Quenched free energy of a disordered three-state Potts chain in fields

Each site of an infinite chain has one of three colours. A step adds a site, with weight u, v or w for its colour, times x if it repeats the last one. Steps are independently of type A with v = 3 or B with v = 6, equally likely, and x = 2, u = 2 and w = 2 throughout. Bound γ = lim ⟨ln Z⟩/N = −βf per step.

Bounds are rounded outwards (lower ones down, upper ones up), as are the least and greatest ratios below. Gaps come from the printed numbers.

The state is the last colour. From the old state (row) to the new (column), the transfer matrices are A = [4 3 2; 2 6 2; 2 3 4] and B = [4 6 2; 2 12 2; 2 6 4].

By Jensen, averaging Z itself bounds γ from above: (1/2)A + (1/2)B = [8 9 4; 4 18 4; 4 9 8]/2 has the characteristic polynomial λ³ − 17λ² + 66λ − 72 and top eigenvalue 12, so γ ≤ 2.4850. Multiplying each type's matrix by some c > 0 only adds ⟨ln c⟩ to γ, but can improve this annealed bound (Morita). Annealing shifts the types' frequencies to 0.389 and 0.611, and c = (3, 2) counters that. It gives [20 21 10; 10 42 10; 10 21 20]/2, with eigenvalue 18 + √114 ≈ 28.6771, and subtracting (1/2) ln 3 + (1/2) ln 2 leaves γ ≤ 2.4603. Such weights on runs of 2, 3 and 4 steps give 2.4600060, 2.4600045 and 2.4600044. From below, ln Z is convex in the entries' logarithms, so each entry may be replaced by its geometric mean: [4 4.243 2; 2 8.485 2; 2 4.243 4] has eigenvalue 11.5455, and γ ≥ 2.4462.

End the product of matrices with the column e = (3, 4, 3), which doesn't change γ. A step M after the k steps W multiplies Z by a weighted mean of the ratios of WMe's components to We's, whatever came earlier. So the mean logarithms of the least and greatest ratio bound γ.
k = 0: Ae = (30, 36, 30): 9 to 10; Be = (42, 60, 42): 14 to 15. So (1/2) ln 9 + (1/2) ln 14 ≤ γ ≤ (1/2) ln 10 + (1/2) ln 15, or 2.418 ≤ γ ≤ 2.506.
k = 1: AAe = (288, 336, 288): 28/3 to 48/5; ABe = (432, 528, 432): 72/5 to 44/3; BAe = (396, 552, 396): 46/5 to 66/7; BBe = (612, 888, 612): 102/7 to 74/5. So (1/4) ln(28/3) + (1/4) ln(72/5) + (1/4) ln(46/5) + (1/4) ln(102/7) ≤ γ ≤ (1/4) ln(48/5) + (1/4) ln(44/3) + (1/4) ln(66/7) + (1/4) ln(74/5), or 2.449 ≤ γ ≤ 2.472.
k = 2: AAAe = (2736, 3168, 2736): 66/7 to 19/2; AABe = (4176, 4896, 4176): 29/2 to 102/7; ABAe = (4032, 4896, 4032): 102/11 to 28/3; ABBe = (6336, 7776, 6336): 44/3 to 162/11; BAAe = (3744, 5184, 3744): 216/23 to 104/11; BABe = (5760, 8064, 5760): 160/11 to 336/23; BBAe = (5688, 8208, 5688): 342/37 to 158/17; BBBe = (9000, 13104, 9000): 250/17 to 546/37. So 2.4574 ≤ γ ≤ 2.4629.
k = 3: AAAAe = (25920, 29952, 25920): 104/11 to 180/19; AAABe = (39744, 46080, 39744): 276/19 to 160/11; AABAe = (38880, 45504, 38880): 158/17 to 270/29; AABBe = (61344, 72000, 61344): 426/29 to 250/17; ABAAe = (38016, 46080, 38016): 160/17 to 66/7; ABABe = (58752, 71424, 58752): 102/7 to 248/17; ABBAe = (58752, 72000, 58752): 250/27 to 102/11; ABBBe = (93312, 114624, 93312): 162/11 to 398/27; BAAAe = (35424, 48960, 35424): 85/9 to 123/13; BAABe = (54432, 75456, 54432): 189/13 to 131/9; BABAe = (53568, 74880, 53568): 65/7 to 93/10; BABBe = (84672, 118656, 84672): 147/10 to 103/7; BBAAe = (53568, 77184, 53568): 536/57 to 744/79; BBABe = (82944, 119808, 82944): 1152/79 to 832/57; BBBAe = (83376, 121248, 83376): 842/91 to 9.264; BBBBe = (132624, 193248, 132624): 14.736 to 1342/91. The unrounded ratios give 2.4593 ≤ γ ≤ 2.4608.

Gaps are relative to the plain annealed bound's excess over the last row's midpoint, 0.0250.
k | sequences | γ ≥ | γ ≤ | gap | time
3 | 16 | 2.4593 | 2.4608 | 6.0% | <0.01 s
4 | 32 | 2.45984 | 2.46019 | 1.4% | <0.01 s
5 | 64 | 2.459965 | 2.460049 | 0.34% | <0.01 s
6 | 128 | 2.459994 | 2.460016 | 0.088% | <0.01 s
7 | 256 | 2.4600019 | 2.4600072 | 0.021% | <0.01 s
8 | 512 | 2.4600037 | 2.4600051 | 0.0056% | <0.01 s
10 | 2,048 | 2.460004342 | 2.460004422 | 0.00032% | 0.01 s

The periodic chain AB = [26 72 22; 24 96 24; 22 72 26] grows at 2.4545 per step, below γ. Long pure stretches, with eigenvalues 6 + 2√3 and 9 + √33, give 2.4692, above γ.